Quenched free energy of a disordered copolymer at an interface

A directed polymer runs through four layers, and at each step stays, with weight x, or moves to an adjacent one. The new monomer gains the weight u in the first two layers or v in the last two. Steps are independently of type A with (u, v) = (1, 6) or B with (u, v) = (6, 3), equally likely, and x = 2 throughout. Bound γ = lim ⟨ln Z⟩/N = −βf per step.

Bounds are rounded outwards (lower ones down, upper ones up), as are the least and greatest ratios below. Gaps come from the printed numbers.

The state is the layer. From the old state (row) to the new (column), the transfer matrices are A = [2 1 0 0; 1 2 6 0; 0 1 12 6; 0 0 6 12] and B = [12 6 0 0; 6 12 3 0; 0 6 6 3; 0 0 3 6].

By Jensen, averaging Z itself bounds γ from above: (1/2)A + (1/2)B = [14 7 0 0; 7 14 9 0; 0 7 18 9; 0 0 9 18]/2 has the characteristic polynomial 16λ⁴ − 512λ³ + 5340λ² − 20160λ + 19845 and top eigenvalue 14.9062, so γ ≤ 2.7018. Multiplying each type's matrix by some c > 0 only adds ⟨ln c⟩ to γ, but can improve this annealed bound (Morita). Annealing shifts the types' frequencies to 0.547 and 0.453, and c = (7, 8) counters that. It gives [110 55 0 0; 55 110 66 0; 0 55 132 66; 0 0 66 132]/2, with eigenvalue 111.2578, and subtracting (1/2) ln 7 + (1/2) ln 8 leaves γ ≤ 2.6992. Such weights on runs of 2, 3 and 4 steps give 2.6932, 2.6912 and 2.69049. From below, ln Z is convex in the entries' logarithms, so each entry may be replaced by its geometric mean: [4.8990 2.4495 0 0; 2.4495 4.8990 4.2426 0; 0 2.4495 8.4853 4.2426; 0 0 4.2426 8.4853] has eigenvalue 13.4421, and γ ≥ 2.5983.

End the product of matrices with the column e = (1, 1, 4, 2), which doesn't change γ. A step M after the k steps W multiplies Z by a weighted mean of the ratios of WMe's components to We's, whatever came earlier. So the mean logarithms of the least and greatest ratio bound γ.
k = 0: Ae = (3, 27, 61, 48): 3 to 27; Be = (18, 30, 36, 24): 9 to 30. So (1/2) ln 3 + (1/2) ln 9 ≤ γ ≤ (1/2) ln 27 + (1/2) ln 30, or 1.647 ≤ γ ≤ 3.349.
k = 1: AAe = (33, 423, 1047, 942): 11 to 157/8; ABe = (66, 294, 606, 504): 606/61 to 22; BAe = (198, 525, 672, 471): 11 to 157/8; BBe = (396, 576, 468, 252): 21/2 to 22. So (1/2) ln 11 + (1/4) ln(606/61) + (1/4) ln(21/2) ≤ γ ≤ (1/2) ln(157/8) + (1/2) ln 22, or 2.360 ≤ γ ≤ 3.034.
k = 2: AAAe = (489, 7161, 18639, 17586): 163/11 to 18.669; AABe = (426, 4290, 10590, 9684): 10.114 to 142/11; ABAe = (921, 5280, 11415, 9684): 307/22 to 269/14; ABBe = (1368, 4356, 7704, 5832): 81/7 to 228/11; BAAe = (2934, 8415, 11646, 8793): 163/11 to 18.669; BABe = (2556, 5742, 6912, 4842): 10.280 to 142/11; BBAe = (5526, 9504, 8595, 4842): 307/22 to 269/14; BBBe = (8208, 10692, 7020, 2916): 81/7 to 228/11. The unrounded ratios give 2.525 ≤ γ ≤ 2.868.
k = 3: AAAAe = (8139, 126645, 336345, 322866): 16.644 to 18.360; AAABe = (5142, 72546, 189474, 179748): 10.130 to 10.516; AABAe = (7122, 79971, 200364, 184698): 1187/71 to 19.073; AABBe = (7092, 56304, 131796, 116208): 12 to 1182/71; ABAAe = (14283, 89640, 200925, 175392): 15.508 to 18.112; ABABe = (10854, 55512, 117738, 99576): 10.282 to 11.786; ABBAe = (20556, 76104, 141696, 109674): 571/38 to 677/36; ABBBe = (27108, 71712, 112428, 77112): 119/9 to 753/38; BAAAe = (48834, 144783, 207558, 161433): 16.644 to 18.360; BAABe = (30852, 85806, 118332, 89874): 10.160 to 10.516; BABAe = (42732, 103131, 129222, 92349): 1187/71 to 19.073; BABBe = (42552, 83592, 89856, 58104): 12 to 1182/71; BBAAe = (85698, 153522, 146745, 87696): 15.508 to 18.112; BBABe = (65124, 104976, 90450, 49788): 10.282 to 11.786; BBBAe = (123336, 172989, 123120, 54837): 571/38 to 677/36; BBBBe = (162648, 198612, 115020, 38556): 119/9 to 753/38. The unrounded ratios give 2.599 ≤ γ ≤ 2.789.

Gaps are relative to the plain annealed bound's excess over the last row's midpoint, 0.0117.
k | sequences | γ ≥ | γ ≤ | gap | time
3 | 16 | 2.599 | 2.789 | 1624% | <0.01 s
4 | 32 | 2.639 | 2.747 | 923% | <0.01 s
5 | 64 | 2.661 | 2.723 | 530% | <0.01 s
6 | 128 | 2.673 | 2.709 | 308% | <0.01 s
7 | 256 | 2.680 | 2.702 | 188% | <0.01 s
8 | 512 | 2.684 | 2.697 | 111% | <0.01 s
10 | 2,048 | 2.6883 | 2.6923 | 34% | <0.01 s
12 | 8,192 | 2.6895 | 2.6909 | 12% | 0.03 s
14 | 32,768 | 2.68993 | 2.69037 | 3.8% | 0.1 s
16 | 131,072 | 2.69006 | 2.69022 | 1.4% | 0.5 s
18 | 524,288 | 2.690112 | 2.690162 | 0.43% | 2 s

The periodic chain AB = [30 24 3 0; 24 66 42 18; 6 84 93 72; 0 36 72 90] grows at 2.6338 per step, below γ. Long pure stretches, with eigenvalues 18.1889 and 18.7906, give 2.9171, above γ.